C–D stretches of methanesulfonic acid, deuterated, with 2 quanta

In methanesulfonic acid (SMILES CS(=O)(=O)O), with the dihedral C–S–O–H near 120°, take 3 C–D bonds that share their C atom (with D in place of H), namely those of the CD₃ group, and no other motion. With Δrᵢ a bond's extension and Morse parameters a = 1.91 Å⁻¹, let xᵢ = aᵢΔrᵢ ∈ ℝ, pᵢ = −i∂/∂xᵢ and yᵢ = 1 − exp(−xᵢ). Masses, angles and B3LYP/def2-SVP force constants, rounded, give in cm⁻¹

H = 35.7(p₁² + p₂² + p₃²) − 3.78p₁p₂ − 3.66p₁p₃ − 3.6p₂p₃ + 37900(y₁² + y₂²) + 37700y₃² − 20y₁y₂ + 10y₁y₃ + 20y₂y₃.

With eigenvalues E₀ ≤ E₁ ≤ … counted by multiplicity, enclose the cluster E₄ to E₉, in which the bonds share 2 quanta. All claims are about this model, not about experiment.

Bounds, including derived ones and the highest Ritz value, are rounded outwards (lower ones down, upper ones up), and the fraction paid for each cross term is rounded up. Percentages come from the printed numbers.

Uncoupled, the Morse levels are 2326.396(v + ½) − 35.7(v + ½)² for bonds 1, 2 and 2320.250(v + ½) − 35.7(v + ½)² for bond 3. In products of those states the cluster's diagonal energies are 7898.3 for |200⟩, |020⟩; 7969.7 for |110⟩; 7963.6 for |101⟩, |011⟩; 7886.1 for |002⟩. Moving one quantum gives elements such as ⟨200|H|110⟩ = −81.5, ⟨200|H|101⟩ = −78.2, ⟨110|H|101⟩ = −55.6, ⟨110|H|011⟩ = −56.7 and ⟨101|H|011⟩ = −59.0; for harmonic bonds 1 and 2 with a single quantum it would be −1.89·32.58 − 10/32.58 = −61.9, where 32.58 is √(37900/35.7). The eigenvalues of this block are the usual local-mode estimate, and are not bounds.

To count levels, pay for each cross term out of its two squares (2|ab| ≤ a² + b²). That leaves (0.895, 0.896, 0.897) of the pᵢ² terms and 0.998 of the yᵢ² terms, so H is at least a sum of Morse oscillators with levels 2198.672(v + ½) − 31.9515(v + ½)² for bond 1, 2199.900(v + ½) − 31.9872(v + ½)² for bond 2 and 2195.312(v + ½) − 32.0229(v + ½)² for bond 3. It gives E₄ ≥ 7471.4, which is 232 too low. But it has just 10 states with at most 2 quanta, and the lowest of the others, |003⟩, proves E₁₀ ≥ 9474.6.

That is 1412 above the highest Ritz value in those 10 products, 8062.72, so Temple's inequality, with that Ritz vector's variance, gives E₉ ≥ 8050.51. For the other levels it would divide by spacings inside the cluster. Lehmann's method needs only the outer gap: if (H − λ)(H − 9474.6) is negative on a j-dimensional space, then E_(10−j) > λ. The table gives the distance between Lehmann's and Ritz's bounds before rounding (but with their floating-point margins), for three levels and for the widest in the cluster, which is also given relative to the cluster's spread of 355.

quanta in the basis | functions | E₀ | E₄ | E₉ | widest | widest/spread | time
≤ 2 | 10 | 0.11 | 25 | 12 | 25 | 7.0% | 40 ms
≤ 4 | 35 | 0.00085 | 2.6 | 1.1 | 2.6 | 0.73% | 70 ms
≤ 6 | 84 | 8.8×10⁻⁶ | 0.028 | 0.014 | 0.028 | 0.0079% | 100 ms
≤ 8 | 165 | 3.7×10⁻⁷ | 0.00045 | 0.00024 | 0.00045 | 0.00013% | 400 ms

The best enclosures are 3457.41192 ≤ E₀ ≤ 3457.41193 and the following. The last column is the Ritz state's weight on products with all quanta in one bond, uncertified.

level | enclosure | block's eigenvalue | which is | weight
E₄ | [7703.37605, 7703.37651] | 7712.25 | too high | 0.43
E₅ | [7847.53531, 7847.53565] | 7853.83 | too high | 0.81
E₆ | [7856.29625, 7856.29660] | 7862.68 | too high | 0.81
E₇ | [8024.48111, 8024.48141] | 8028.19 | too high | 0.54
E₈ | [8056.28041, 8056.28065] | 8060.11 | too high | 0.19
E₉ | [8058.77477, 8058.77502] | 8062.65 | too high | 0.21

The same calculation encloses the lower clusters. The lowest 3 levels of a cluster span [177.92, 177.93] with 1 quantum and [152.91, 152.93] with 2. So for these C–D bonds the span provably shrinks from 1 to 2 quanta.

Gaps and ratios use the printed bounds unless stated. Intermediate decimals and uncertified values are each rounded from full precision.